Anderson's cluster bound for the Ising model in a tilted field on the infinite diamond lattice

Each site is bonded to its four nearest neighbours. With Pauli matrices, H = Σ J ZᵢZⱼ − Σ h Xᵢ − Σ b Zᵢ. Enclose the ground-state energy per site, e₀, for
  J = −1; h = 4; b = 2

Bounds are rounded outwards (lower ones down, upper ones up). Percentages come from the rounded numbers as printed.

The lattice contains a hexagon, with bonds 1–2, 1–6, 2–3, 3–4, 4–5, 5–6. Let K be the same model on this cluster, with J = −1; h = 2; b = 1. Its couplings total ΣJ = −6, Σh = 12, Σb = 6, which is what H has for 3 sites, counting half of each bond at a site. The lattice's symmetries reach every site and every bond, so all copies of K add up to a multiple of H. Hence e₀ is at least K's lowest level divided by that number of sites.

No off-diagonal element is positive, so by Perron–Frobenius some ground state is nonnegative and has every symmetry. Up to the site permutations (1 2 3 4 5 6) and (1 3)(4 6), the amplitudes (with their weights) are ψ₁ on ↑↑↑↑↑↑ (1), ψ₂ on ↓↑↑↑↑↑ (6), ψ₃ on ↓↓↑↑↑↑ (6), ψ₄ on ↓↑↓↑↑↑ (6), ψ₅ on ↓↑↑↓↑↑ (3), ψ₆ on ↓↓↓↑↑↑ (6), ψ₇ on ↓↓↑↓↑↑ (12), ψ₈ on ↓↑↓↑↓↑ (2), ψ₉ on ↓↓↓↓↑↑ (6), ψ₁₀ on ↓↓↓↑↓↑ (6), ψ₁₁ on ↓↓↑↓↓↑ (3), ψ₁₂ on ↓↓↓↓↓↑ (6), ψ₁₃ on ↓↓↓↓↓↓ (1). The weight w counts the configurations that share an amplitude. K is symmetric for the squared norm Σ wψ², and ⟨K⟩ = Σ wψ(Kψ)/Σ wψ². On the amplitudes, K acts as
  (Kψ)₁ = −12ψ₁ − 12ψ₂
  (Kψ)₂ = −2ψ₁ − 6ψ₂ − 4ψ₃ − 4ψ₄ − 2ψ₅
  (Kψ)₃ = −4ψ₂ − 4ψ₃ − 4ψ₆ − 4ψ₇
  (Kψ)₄ = −4ψ₂ − 2ψ₆ − 4ψ₇ − 2ψ₈
  (Kψ)₅ = −4ψ₂ − 8ψ₇
  (Kψ)₆ = −4ψ₃ − 2ψ₄ − 2ψ₆ − 4ψ₉ − 2ψ₁₀
  (Kψ)₇ = −2ψ₃ − 2ψ₄ − 2ψ₅ + 2ψ₇ − 2ψ₉ − 2ψ₁₀ − 2ψ₁₁
  (Kψ)₈ = −6ψ₄ + 6ψ₈ − 6ψ₁₀
  (Kψ)₉ = −4ψ₆ − 4ψ₇ − 4ψ₁₂
  (Kψ)₁₀ = −2ψ₆ − 4ψ₇ − 2ψ₈ + 4ψ₁₀ − 4ψ₁₂
  (Kψ)₁₁ = −8ψ₇ + 4ψ₁₁ − 4ψ₁₂
  (Kψ)₁₂ = −4ψ₉ − 4ψ₁₀ − 2ψ₁₁ + 2ψ₁₂ − 2ψ₁₃
  (Kψ)₁₃ = −12ψ₁₂
For any positive ψ, the lowest level is a weighted average of the entry-by-entry ratios Kψ/ψ, as the overlap of ψ with that nonnegative ground state shows. So the least ratio is a lower bound (Barta). ψ = (69, 23, 11, 8, 8, 6, 4, 3, 3, 3, 2, 2, 2) gives Kψ = (−1104, −368, −176, −126, −124, −90, −62, −48, −48, −30, −32, −28, −24), so e₀ ≥ (−16)/3 = −16/3 ≥ −5.3334.

For an upper bound, give every site the unnormalized amplitudes (3, 1) on ↑, ↓, with ⟨Z⟩ = 4/5 and ⟨X⟩ = 3/5. With 2 bonds per site, e₀ ≤ −2·(4/5)·(4/5) − 4·(3/5) − 2·(4/5) = −5.28.

Hence −5.3334 ≤ e₀ ≤ −5.28, a gap of 1.0% of the trial energy's depth below the spectrum's mean (at 0).